(A + E)⊗e pseudo-Jahn–Teller model with anharmonicity: bounds on ⟨σz⟩

A level |s⟩ (σz = −1) and two degenerate levels |i⟩ (σz = +1) are mixed by two degenerate vibrations aᵢ. Their number of quanta, N = Σaᵢ†aᵢ, has no cut-off, and in units of one quantum
H = N + 1.5σz + 0.02N(N − 1) + 0.2Σᵢ(|s⟩⟨i| + |i⟩⟨s|)(aᵢ + aᵢ†).
Enclose ⟨σz⟩ in the lowest of the states that H connects to |s⟩ with no quanta.

Bounds are rounded outwards (lower ones down, upper ones up), and pivots are rounded down. Widths come from the printed numbers.

Rotations and reflections leave one state for each N: (Σaᵢ†²)ʲ on the starting state for N = 2j, and Σaᵢ†|i⟩⟨s| on that for N = 2j+1. Raising an |s⟩ state gives Σaᵢaᵢ† = N + 2 as the squared norm, and lowering it gives N. In this chain d(n) = ⟨n|H|n⟩ and β(n) = ⟨n−1|H|n⟩², counting sites from 0.
d(2j) = 2j − 1.5 + 0.02(2j)(2j−1) = 0.08j² + 1.96j − 1.5, β(2j) = 0.04(2j).
d(2j+1) = (2j+1) + 1.5 + 0.02(2j+1)(2j) = 0.08j² + 2.04j + 2.5, β(2j+1) = 0.04(2j+2).
Thus d = −1.5, 2.5, 0.54, 4.62, 2.74, 6.9, 5.1, 9.34, … and β = 0, 0.08, 0.08, 0.16, 0.16, 0.24, 0.24, 0.32, ….

The lowest state is a trial state for H + εσz, whose lowest level therefore obeys E(ε) ≤ E(0) + ε⟨σz⟩. So E(0) is needed from above, and E(±ε) from below. The state ψ = (100, −7, 1) has Σψ² = 10050 and Σdψ² = −15000 + 122.5 + 0.54 = −14876.96, and the links subtract 2(700√0.08 + 7√0.08) ≥ 399.9, so ⟨H⟩ ≤ (−14876.96 − 399.9)/10050 ≤ −1.52. Its own value of σz, (−10000 + 49 − 1)/10050 ≈ −0.990, is no bound.

For ε = 0.05, d(2j) = 0.08j² + 1.96j − 1.55 and d(2j+1) = 0.08j² + 2.04j + 2.55. For any weight q > 0, a link can lower the energy by at most qψ(n)² + (β/q)ψ(n−1)², by a completed square. So H ≥ diag R, with R(n) = d(n) − q(n) − β(n+1)/q(n+1) and q(0) = 0. The weights q(2j) = 2j and q(2j+1) = 2j+2 give
R(2j) = 0.08j² + 1.96j − 1.55 − 2j − 0.04 = 0.08j² − 0.04j − 1.59,
R(2j+1) = 0.08j² + 2.04j + 2.55 − (2j+2) − 0.04 = 0.08j² + 0.04j + 0.51.
Beyond site 3, R(n) ≥ R(4) = −1.35 ≥ x = −1.5698, so there the pivots of H − x, eliminated inwards by p(n) = d(n) − x − β(n+1)/p(n+1), are at least q(n). From q(4) = 4, rounding down:
p(3): 6.2398 − 0.16/4 → 6.1998
p(2): 2.0598 − 0.16/6.1998 → 2.0339
p(1): 4.1198 − 0.08/2.0339 → 4.0804
p(0): 0.0198 − 0.08/4.0804 → 0.0001
All are positive, so E(0.05) ≥ −1.5698.

For ε = −0.05, d(2j) = 0.08j² + 1.96j − 1.45 and d(2j+1) = 0.08j² + 2.04j + 2.45. The same q gives R(2j) = 0.08j² − 0.04j − 1.49 and R(2j+1) = 0.08j² + 0.04j + 0.41. Beyond site 3, R(n) ≥ R(4) = −1.25 ≥ x = −1.4708, and from q(4) = 4:
p(3): 6.0408 − 0.16/4 → 6.0008
p(2): 2.0608 − 0.16/6.0008 → 2.0341
p(1): 3.9208 − 0.08/2.0341 → 3.8814
p(0): 0.0208 − 0.08/3.8814 → 0.0001
So E(−0.05) ≥ −1.4708.

Hence ⟨σz⟩ ≥ (−1.5698 + 1.52)/0.05 = −0.996 and ⟨σz⟩ ≤ (−1.52 + 1.4708)/0.05 = −0.984. With more digits in the energies:
last site kept | ε | lower | upper | width/range of σz
1 | ±0.1 | −0.9925 | −0.9874 | 0.0026
1 | ±0.01 | −1.010 | −0.969 | 0.021
1 | ±0.001 | −1.19 | −0.79 | 0.20
3 | ±0.1 | −0.9905 | −0.9894 | 5.5e-4
3 | ±0.01 | −0.99001 | −0.98990 | 5.5e-5
3 | ±0.001 | −0.989976 | −0.989932 | 2.2e-5
5 | ±0.1 | −0.9905 | −0.9894 | 5.5e-4
5 | ±0.01 | −0.990004 | −0.989903 | 5.1e-5
5 | ±0.001 | −0.989960 | −0.989948 | 6.0e-6

The curvature −E″(0) ≈ 0.010 adds about 0.010|ε| to the width at small ε, while errors in the energies are divided by |ε|. From the row with last site 5 and ε = ±0.001, −0.989960 ≤ ⟨σz⟩ ≤ −0.989948.